Hydrogen in a lens-shaped cavity and an electric field

Hard paraboloids keep an electron to r + z < 3 and r − z < 3, with H = −½∇² − 1/r + z, in atomic units. Enclose E, the lowest level with L_z = 1, in the 3D continuum.

Bounds are rounded outwards (lower ones down, upper ones up), as are the least and greatest ratios before they are added. Gaps come from the printed numbers.

The cavity runs from z = −1.5 to 1.5, so the free atom gives E ≥ −0.125 − 1.5.

With ξ = r + z, η = r − z and ψ = (x + iy) f(ξ)g(η), r(H − ε)ψ/ψ = α(ξ) + β(η) − 1, where
  αf = −ξf″ − 2f′ + (0.25ξ² − ½εξ)f,
  βg = −ηg″ − 2g′ + (−0.25η² − ½εη)g.
For positive f and g that vanish at the wall, min α + min β ≥ 1 proves E ≥ ε, and max α + max β ≤ 1 proves E ≤ ε, since (H − ε)ψ/ψ then has one sign (Barta). Put ξ = 3t in f and η = 3t in g, with derivatives in t from now on. When a quotient's numerator and denominator are expanded in t^j(1 − t)^(n − j), it is a weighted mean of the ratios of their coefficients.

At ε = 1.1:
  12αf = −4t f″ − 8f′ − (19.8t − 27t²)f, and a finite α needs f″(1) = −2f′(1),
  f = (1 − t)(5 − 3t − 2t² + 3t³ − t⁴) = 5 − 8t + t² + 5t³ − 4t⁴ + t⁵,
  α = (64 − 59t − 5.6t² + 78.6t³ − 113.4t⁴ + 100.8t⁵ − 27t⁶)/[12(5 − 3t − 2t² + 3t³ − t⁴)],
  with ratios 64/60 ≈ 1.067, 325/324 ≈ 1.003, 659.4/696 ≈ 0.947, 746.2/780 ≈ 0.957, 458.8/492 ≈ 0.933, 176.4/168 ≈ 1.050, 38.4/24 ≈ 1.600.
  3βg = −t g″ − 2g′ − (4.95t + 6.75t²)g, and a finite β needs g″(1) = −2g′(1),
  g = (1 − t)(2 + t + t² − 3t³ + t⁴) = 2 − t − 4t³ + 4t⁴ − t⁵,
  β = (2 − 7.9t + 31.55t² − 41.7t³ + 8.1t⁴ + 15.3t⁵ − 6.75t⁶)/[3(2 + t + t² − 3t³ + t⁴)],
  with ratios 2/6 ≈ 0.333, 4.1/39 ≈ 0.105, 22.05/108 ≈ 0.204, 45.5/153 ≈ 0.297, 23.3/114 ≈ 0.204, 5.1/42 ≈ 0.121, 0.6/6 ≈ 0.100.
Since 0.93 + 0.10 > 1, E ≥ 1.1.

At ε = 1.5:
  αf = −(1/3)t f″ − (2/3)f′ − (2.25t − 2.25t²)f,
  f = (1 − t)(6 − 7t² + 5t³ − t⁴) = 6 − 6t − 7t² + 12t³ − 6t⁴ + t⁵,
  α = (4 + 4.5t − 16.5t² + 25.75t³ − 27t⁴ + 13.5t⁵ − 2.25t⁶)/(6 − 7t² + 5t³ − t⁴),
  with ratios 4/6 ≈ 0.6667, 28.5/36 ≈ 0.7917, 66/83 ≈ 0.7952, 84.75/97 ≈ 0.8737, 56.25/62 ≈ 0.9073, 17.25/21 ≈ 0.8214, 2/3 ≈ 0.6667.
  12βg = −4t g″ − 8g′ − (27t + 27t²)g,
  g = (1 − t)(4 + 5t − 6t³ + 2t⁴) = 4 + t − 5t² − 6t³ + 8t⁴ − 2t⁵,
  β = (−8 + 4t + 157t² − 375t³ + 162t⁴ + 108t⁵ − 54t⁶)/[12(4 + 5t − 6t³ + 2t⁴)],
  with ratios −8/48 ≈ −0.1667, −44/348 ≈ −0.1264, 57/1020 ≈ 0.0559, 133/1488 ≈ 0.0894, −101/1128 ≈ −0.0895, −93/420 ≈ −0.2214, −6/60 ≈ −0.1000.
Since 0.908 + 0.090 < 1, E ≤ 1.5.

Polynomials fitted to flatten α and β do better, and are checked exactly. Numerical solutions guide the fits and each ε. The ranges are taken at ε ≈ E, and gaps are relative to the rise 1.41 above the free level. Degree 2 gave no enclosure.
degree | range of α | range of β | lower | upper | relative gap | seconds
3 | 0.45 | 0.40 | 0.91 | 1.89 | 0.70 | 0.2
4 | 0.17 | 0.31 | 1.07 | 1.54 | 0.33 | 0.2
6 | 0.0043 | 0.0035 | 1.2816 | 1.2886 | 0.0050 | 0.1
8 | 2.2e-5 | 1.4e-4 | 1.28504 | 1.28519 | 1.1e-4 | 0.2
11 | 1.5e-8 | 1.1e-7 | 1.28511702 | 1.28511714 | 8.5e-8 | 0.2
α and β approach the separation constants 0.9065 and 0.0935 (uncertified).

Varying the coefficient of z:
coefficient of z | lower | upper
−1 | 1.28511 | 1.28512
0 | 1.35083 | 1.35084
1 | 1.28511 | 1.28512
2 | 1.09280 | 1.09281
E is concave in that coefficient, so at 1 the chords give −0.20 ≤ ⟨z⟩ ≤ −0.06.